Two protons and three neutrons in the 0d5/2 shell with a Gaussian force: bounds on the lowest I = 3/2, T = 1/2 level

Two protons and three neutrons occupy one j = 5/2 orbit, a finite basis of 12 states, as in the simplest model of ²¹Ne on a ¹⁶O core. In MeV,
H = −2 n₀ − 1.01 n₁ − 0.4 n₂ − 0.68 n₃ − 0.18 n₄ − 1.28 n₅,
where n_J counts the pairs of angular momentum J = 0, …, 5 (isospin 1 for even J, 0 for odd). The pair energies come, scaled and rounded, from an attraction ∝ exp(−r²/μ²) in even partial waves, and a repulsion half as strong in odd ones, with μ = 0.5 in units of the oscillator length. Bound E, the lowest of the three levels with total spin I = 3/2 and isospin T = 1/2.

Bounds are rounded outwards (lower ones down, upper ones up), and the certificate's collected terms down. Gaps and percentages come from the printed numbers.

⟨H⟩ depends only on the mean n_J ≥ 0, so minimizing it under any conditions that every state obeys bounds E from below. There are 5·4/2 = 10 pairs, so E ≥ 10·(−2) = −20. Written as a sum over pairs, T² fixes Y = n₀ + n₂ + n₄ at T(T + 1)/2 + 3·5·3/8 = 6. Likewise I² fixes X = 2 n₁ + 6 n₂ + 12 n₃ + 20 n₄ + 30 n₅ at I(I + 1) + 5·3·j(j + 1) = 15/4 + 525/4 = 135. These sum rules give −15.76, at n₀ = 21/4, n₄ = 3/4 and n₅ = 4.

The square of the rank-k multipole operator (k = 2, …, 5) can't be negative. Recoupled into pairs, it is G_k = 5 + 2 Σ R_k(J) n_J ≥ 0, with R_k(J) = −6(−1)^J{5/2 5/2 J; 5/2 5/2 k} (a 6j symbol). The isovector one (k ≥ 1) is G′_k = 15 + 2 (Σ_(J even) − 3 Σ_(J odd)) R_k(J) n_J ≥ 0. The SO(5) quasi-spin Casimir gives n₀ = [(5 − v)(13 − v)/4 + t(t + 1) − 3/4]/6 at seniority v and reduced isospin t. State counting allows (v, t) = (3, 3/2), (3, 1/2) and (5, 1/2), with n₀ = 4/3, 5/6 and 0, so n₀ ≤ 4/3.

Of these 10 inequalities the minimum violates four. Each step imposes the violated one that raises the bound most. Bounds come from the unrounded minima.
1. Imposing n₀ ≤ 4/3 gives E ≥ −9.53, at n₀ = 4/3, n₁ = 13/28, n₂ = 14/3 and n₅ = 99/28. In its place, G₅ (which was −5.5) would give −12.02, G′₁ (which was −12) would give −13.02 and G₃ (which was −5.2) would give −13.56.
2. G′₁ = 15 − (70 n₀ − 186 n₁ + 46 n₂ − 66 n₃ − 10 n₄ + 150 n₅)/35 is −6.49 there. Imposing G′₁ ≥ 0 gives E ≥ −9.17, at n₀ = 4/3, n₁ ≈ 0.9710, n₂ ≈ 3.653, n₄ ≈ 1.013 and n₅ ≈ 3.029. In its place, G₅ (which was −0.32) would give −9.45.
Now all 10 hold. For a certificate, subtract the conditions with rounded multipliers, collect terms, and give all 10 pairs the lowest coefficient:
H ≥ H − 1.506 (4/3 − n₀) − 0.05547 G′₁ − 0.9402 (Y − 6) − 0.009375 (X − 135)
≥ 4.0667 − 1.3233 n₀ − 1.3236 n₁ − 1.3236 n₂ − 0.8972 n₃ − 1.3236 n₄ − 1.3236 n₅
≥ 4.0667 − 10·1.3236 ≥ −9.17.
Leaving out one group at a time, the linear program falls to −10.97 without seniority and to −9.45 without the G′_k, and can spare the even-rank G_k or the odd-rank G_k.

Trial states in this sector bound E from above. One of greatest G₂, with n_J ≈ 1.21, 1.10, 3.04, 0.43, 1.76, 2.48, gives E ≤ −8.50. The best I = 3/2, T = 1/2 vector in 33 determinants (30 ms), with n_J ≈ 1.30, 0.90, 3.02, 0.64, 1.68, 2.46, gives E ≤ −8.60. The best vector's excess of 0.57 MeV over −9.17 comes from the certificate's terms (multiplier times value in the unrounded state), led by 0.4264·0.642 for n₃ (48%), 0.05547·4.37 for G′₁ (43%) and 1.506·0.0327 for (4/3 − n₀) (9%).

For O of the form a†a†a† (T1) or a†a†a (T2), the three-body terms of O†O + OO† ≥ 0 cancel, which leaves 25 matrix conditions on the n_J, of size ≤ 6. Step 2 violates seven, above all T2 at rank 3/2 and isospin 3/2. That one implies 16 n₀ + 124 n₁ + 15 n₂ + 124 n₃ + 60 n₄ − 123 n₅ ≥ 0, where step 2 has −115, and this cut alone gives −8.93. With all 25, a minimum (uncertified) has n_J ≈ 1.33, 1.23, 2.96, 0.15, 1.71, 2.63.
conditions | E ≥ | gap | time
sum rules | −15.76 | 327% | <1 ms
linear program | −9.17 | 26% | 1 ms
+ T1 | −9.07 | 21% | 20 ms
+ T2 | −8.86 | 12% | 40 ms
Gaps to the upper bound are shares of the 2.19 MeV of binding below −6.41, the mean energy of all T = 1/2 states. So −8.86 ≤ E ≤ −8.60 MeV, with the lower bound from the T2 row, whose own certificate isn't printed.

Nearby spins have these numbers of levels, two lower bounds and upper bound.
I | levels | linear program | + T1, T2 | E ≤
1/2 | 2 | −8.45 | −8.09 | −7.21
3/2 | 3 | −9.17 | −8.86 | −8.60
5/2 | 4 | −10.13 | −9.81 | −9.32
7/2 | 4 | −8.31 | −7.95 | −7.43
9/2 | 4 | −8.98 | −8.66 | −8.09
11/2 | 3 | −8.12 | −7.76 | −7.21
13/2 | 2 | −8.00 | −7.63 | −7.36
15/2 | 1 | −6.60 | −6.17 | −5.68
The lowest T = 1/2 level lies at or below −9.32. Run on all 9 possible spins, listed or not, the linear program proves that it has I = 5/2, the least bound among the rest being −9.17 at I = 3/2.